Frustrating spins 1 on a triangle of triangles

All 9 sites have spin s = 1. H = Σ J Sᵢ·Sⱼ over 12 bonds:
J = 1 on 1–2, 2–3, 4–5, 5–6, 7–8, 8–9
J = −1 on 1–9, 3–4, 6–7
J = x on 1–3, 4–6, 7–9
As x rises from 0, bound the first point x* at which the ground state's total spin changes.

Bounds are rounded outwards (lower ones down, upper ones up), and the intercepts and slopes of the states' lines are rounded up. Percentages come from the printed bounds.

Write H = A + xB. For x ≤ 0, Lieb–Mattis applies to the sublattices {1,3,4,6,7,9} and {2,5,8}, of spins 6×1 = 6 and 3×1 = 3, so S = 3. Let E be the lowest energy with S = 3, and F that of the other 9 sectors. Certified diagonalization (0.6 s) gives, at x = 0:
S | multiplets | energy ≥ | slope ⟨B⟩ ≤
0 | 232 | −9.615 | 1.179
1 | 603 | −9.837 | 1.205
2 | 750 | −10.477 | 1.840
3 | 672 | −11.267 | 2.963
4 | 468 | −9.575 | 2.973
5 | 258 | −7.654 | 2.983
6 | 111 | −5.507 | 2.976
The 3 sectors left out have energy ≥ −2.854.

Split B into solvable pieces:
  S₁·S₃ ≥ −1×(1 + 1) = −2; likewise S₄·S₆ and S₇·S₉
So B ≥ −3×2 = −6. By Weyl, F ≥ −10.477 − 6x while E's state at x = 0 gives E ≤ −11.266 + 2.963x, so x* ≥ 0.789/8.963 ≥ 0.0880.

E and F are concave, so they lie above their chords and below their states' lines ⟨A⟩ + x⟨B⟩. The spin holds while one of E's lines is under F's chords, and has changed once one of F's lines is under E's chords. A coarse scan first finds the spin changed at x = 1, so start there.
x = 1: E ≥ −8.368 with line −10.982 + 2.615x, and F ≥ −10.388 (S = 0) with line −7.934 − 2.453x.
  −11.266 + 2.963x minus F's chord is −0.789 at 0 and 2.085 at 1, so x* ≥ 1×0.789/2.874 ≥ 0.27.
  −7.934 − 2.453x minus E's chord is 3.333 at 0 and −2.019 at 1, so x* ≤ 1×3.333/5.352 ≤ 0.63.
x = 0.5: E ≥ −9.793 with line −11.255 + 2.925x, and F ≥ −9.701 (S = 2) with line −10.346 + 1.293x.
  [0, 0.5] is safe: at worst, at 0.5, −9.792 < −9.701.
  −11.255 + 2.925x minus F's chord is −0.0915 at 0.5 and 2.058 at 1, so x* ≥ 0.5 + 0.5×0.0915/2.1495 ≥ 0.521.
  −10.346 + 1.293x minus E's chord is 0.0935 at 0.5 and −0.685 at 1, so x* ≤ 0.5 + 0.5×0.0935/0.7785 ≤ 0.561.
x = 0.58: E ≥ −9.56 with line −11.248 + 2.913x, and F ≥ −9.6 (S = 2) with line −10.304 + 1.216x.
  −11.255 + 2.925x minus F's chord is −0.0915 at 0.5 and 0.0415 at 0.58, so x* ≥ 0.5 + 0.08×0.0915/0.133 ≥ 0.5550.
  −10.304 + 1.216x minus E's chord is 0.097 at 0.5 and −0.03872 at 0.58, so x* ≤ 0.5 + 0.08×0.097/0.13572 ≤ 0.5572.
x = 0.556: E ≥ −9.6294 with line −11.251 + 2.9168x, and F ≥ −9.6294 (S = 2) with line −10.3179 + 1.2385x.
  −11.251 + 2.9168x minus F's chord is −0.0916 at 0.5 and 0.0001408 at 0.556, so x* ≥ 0.5 + 0.056×0.0916/0.0917408 ≥ 0.5559.
  −10.3179 + 1.2385x minus E's chord is 0.000106 at 0.556 and −0.03957 at 0.58, so x* ≤ 0.556 + 0.024×0.000106/0.039676 ≤ 0.5561.

So 0.5559 ≤ x* ≤ 0.5561. The width is 0.036% of the lower end, and Weyl's bound reached 16% of that end. To first order in x, S = 2 would cross at (−10.477 + 11.267)/(2.963 − 1.84) ≈ 0.703. Classical spins start to cant near 0.500. Further diagonalization finds a ground state with S = 2 at x = 0.558; S = 0 at x = 1, 1.5, 2, 3, 5 and 10.